Weighted clusters for the spin-1/2 Heisenberg model on the J₁–J₂ square lattice, J = (−1, 0.6)

Spins 1/2 sit on the infinite J₁–J₂ square lattice. Its 2D cell has one site (A), and A(1,0) is A shifted by (1,0) cells. Each cell's four bonds form two symmetry classes:
class 1, J₁ = −1: A–A(1,0), A–A(0,1) (first neighbours, making a connected net)
class 2, J₂ = 0.6: A–A(1,1), A–A(1,−1) (second neighbours, making separate nets)
H = Σ J Sᵢ·Sⱼ counts each bond once, with ħ = 1. Bound the ground-state energy per site, e.

Bounds are rounded outwards (lower ones down, upper ones up), and a tiny safety margin can shift even round values. Gaps and percentages come from the printed numbers.

Let c₁, c₂ be the means of ⟨S·S⟩ over each class. Then e = −2c₁ + 1.2 c₂. Adding angular momenta shows −c₁ ≥ −1/4 on a bond and 4c₂ ≥ −3/2 on a four-arm star (A, A(1,1), A(1,−1), A(−1,1), A(−1,−1)). Multiplying by 2 and 0.3 and summing gives e ≥ −0.9500.

Any state bounds e from above. These repeat a unit along the given cell vectors, perhaps with commuting or disjoint gates on top, so that interval arithmetic can evaluate them on the infinite lattice.
optimized unit | repeated by | e ≤
two unentangled spins | (1,0) (0,2) | −0.3 + 10⁻⁶
two spins with 8 commuting gates exp(−iθSᶻSᶻ), one a bond, in local axes | (1,0) (0,2) | −0.4046
one 16-site cluster | (4,0) (0,4) | −0.3844
one 16-site cluster joined by four 4-site gates | (4,0) (0,4) | −0.4112

For Anderson's cluster bound, spread one cell's total couplings, −2 for c₁ and 1.2 for c₂, over the matching terms in a cluster, to make an operator W. Averaged over its symmetry copies, ⟨W⟩ = e in the ground state, so e ≥ λ for its lowest eigenvalue λ. The weights can be tuned, and other terms added with weights that cancel over equivalent places, since neither changes that average. These are six of 50 clusters tried with tuned weights, each the best trade-off of bound and simplicity in its size range, except V, picked as a weaker contrast:
I, A with four of its eight neighbours: A, A(1,0), A(−1,0), A(0,1), A(0,−1)
II, A with seven of its eight neighbours: A, A(−1,0), A(0,1), A(0,−1), A(−1,1), A(−1,−1), A(1,1), A(1,−1)
III, a class-1 bond with nine of its ten neighbours: A, A(1,0), A(−1,0), A(0,1), A(0,−1), A(1,1), A(1,−1), A(−1,1), A(−1,−1), A(2,1), A(2,−1)
IV, a class-1 bond with its ten neighbours: A, A(1,0), A(−1,0), A(2,0), A(0,1), A(0,−1), A(1,1), A(1,−1), A(−1,1), A(−1,−1), A(2,1), A(2,−1)
V, a class-2 square with eight of its 17 neighbours: A, A(1,1), A(2,0), A(1,−1), A(0,1), A(0,−1), A(2,1), A(2,−1), A(−1,0), A(3,0), A(1,2), A(1,−2)
VI, a tetrahedron with its twelve neighbours: A, A(1,0), A(0,−1), A(1,−1), A(−1,1), A(2,1), A(−1,−2), A(2,−2), A(−1,0), A(0,1), A(2,0), A(1,1), A(−1,−1), A(0,−2), A(2,−1), A(1,−2)

The table has certified lower bounds on e, with the number of free weights in brackets. The gap is from a row's best bound to the best trial state's energy, relative to that energy's magnitude, 0.4112.
cluster | sites | bonds by class | equal weights | tuned weights | added pair terms | added four-site terms | gap | seconds
I | 5 | 4+4 | −0.6001 | none free | none free | none free | 46% | <0.1
II | 8 | 9+6 | −0.5899 | −0.5079 (6) | −0.4996 (11) | −0.4837 (73) | 18% | 0.4
III | 11 | 14+10 | −0.5597 | −0.4855 (11) | −0.4810 (23) | not run | 17% | 1
IV | 12 | 17+12 | −0.5345 | −0.4806 (7) | −0.4772 (14) | −0.4712 (183) | 15% | 44
V | 12 | 12+12 | −0.5988 | −0.5920 (2) | −0.5684 (5) | −0.5589 (23) | 36% | 1
VI | 16 | 24+18 | −0.5234 | −0.4750 (6) | −0.4729 (12) | not run | 15% | 29
On IV, tuned weights close 44% of the gap from −0.5345, added pair terms 2.8% and added four-site terms 4.9%. The 11 sites of III beat the 12 of V by 0.0779.

Number the sites of VI from 1 to 16. Each row's terms share its weight evenly.
for | terms | equal weight | mean in a ground state of that W | tuned weight
c₁ | 1–2, 1–3, 2–4, 3–4 | −1/3 | 0.037 | −0.78
c₁ | 1–9, 1–10, 2–11, 2–12, 3–13, 3–14, 4–15, 4–16 | −2/3 | −0.014 | −0.82
c₁ | 5–9, 5–10, 6–11, 6–12, 7–13, 7–14, 8–15, 8–16 | −2/3 | 0.031 | −0.23
c₁ | 9–13, 10–12, 11–15, 14–16 | −1/3 | 0.103 | −0.17
c₂ | 1–4, 2–3 | 2/15 | −0.243 | 0.3
c₂ | 1–5, 2–6, 3–7, 4–8 | 4/15 | −0.509 | 0.26
c₂ | 1–12, 1–13, 2–10, 2–15, 3–9, 3–16, 4–11, 4–14 | 8/15 | −0.285 | 0.59
c₂ | 9–10, 11–12, 13–14, 15–16 | 4/15 | −0.544 | 0.05
Equal weights let c₂ be −0.544 on 9–10 but −0.243 on the equivalent 1–4. Tuning gives these two terms the weights 0.013 and 0.15, and both means become −0.354 in a mixture of the tuned W's lowest states. For total Sᶻ = 0, 1, 2, 3, 4, W's lowest levels are −0.4749, −0.4667, −0.4666, −0.4546, −0.4517, and no other sector goes below the least of them. With these rounded weights, interval Cholesky factorization proves W ≥ −0.4750, so e ≥ −0.4750.

That optimum still tells apart operators that the lattice makes equivalent. Added terms equalize the set below, the best of up to four tried, using one of the six further free weights.
added terms | mean beforehand | weight
S·S on 1–11, 1–14, 2–9, 2–16, 3–10, 3–15, 4–12, 4–13 | 0.230 | −0.18
S·S on 5–12, 5–13, 6–10, 6–15, 7–9, 7–16, 8–11, 8–14 | 0.241 | 0.18
The eight earlier weights are now −0.79, −0.82, −0.19, −0.2, 0.3, 0.26, 0.6, 0.04. With this rounding, W ≥ −0.4733, so e ≥ −0.4733, a gain of 0.0017. The table's −0.4729 comes from a separate certificate, with all twelve free weights tuned to seven decimals.

The best lower bound is the table's entry for IV with added four-site terms, whose certificate isn't printed. So −0.4712 ≤ e ≤ −0.4112, which is 0.1112 to 0.1712 below the unentangled state's −0.3. Diagonalizing 18 sites with periods (4,−2) (1,4) gives an uncertified −0.4334.
uncertified mean | optimum of cluster IV | best trial state | difference × coefficient in e
c₁ | 0.0218 | 0.0152 | 0.0132
c₂ | −0.3563 | −0.3174 | 0.0467
The last column adds up to 0.0599, which differs from cluster IV's gap of 0.0600 owing to rounding.

Retuning cluster IV, without added terms, at other values of J₂ gives these bounds, beside its uncertified means:
J₂ | e ≥ | c₁ | c₂
0 | −0.5001 | 0.25 | 0.25
0.2 | −0.4001 | 0.25 | 0.25
0.4 | −0.3476 | 0.07 | −0.27
0.8 | −0.6236 | 0.02 | −0.36
1 | −0.7693 | 0.02 | −0.37
1.4 | −1.0642 | 0.01 | −0.37
Used as a trial state at another J₂, the original ground state has energy e + (2c₂)(J₂ − 0.6), which can't be below that row's bound. Since e ≤ −0.4112, J₂ = 1.4 gives c₂ ≥ (−1.0642 + 0.4112)/1.6 ≥ −0.409 and J₂ = 0.4 gives c₂ ≤ (−0.3476 + 0.4112)/(−0.4) ≤ −0.159.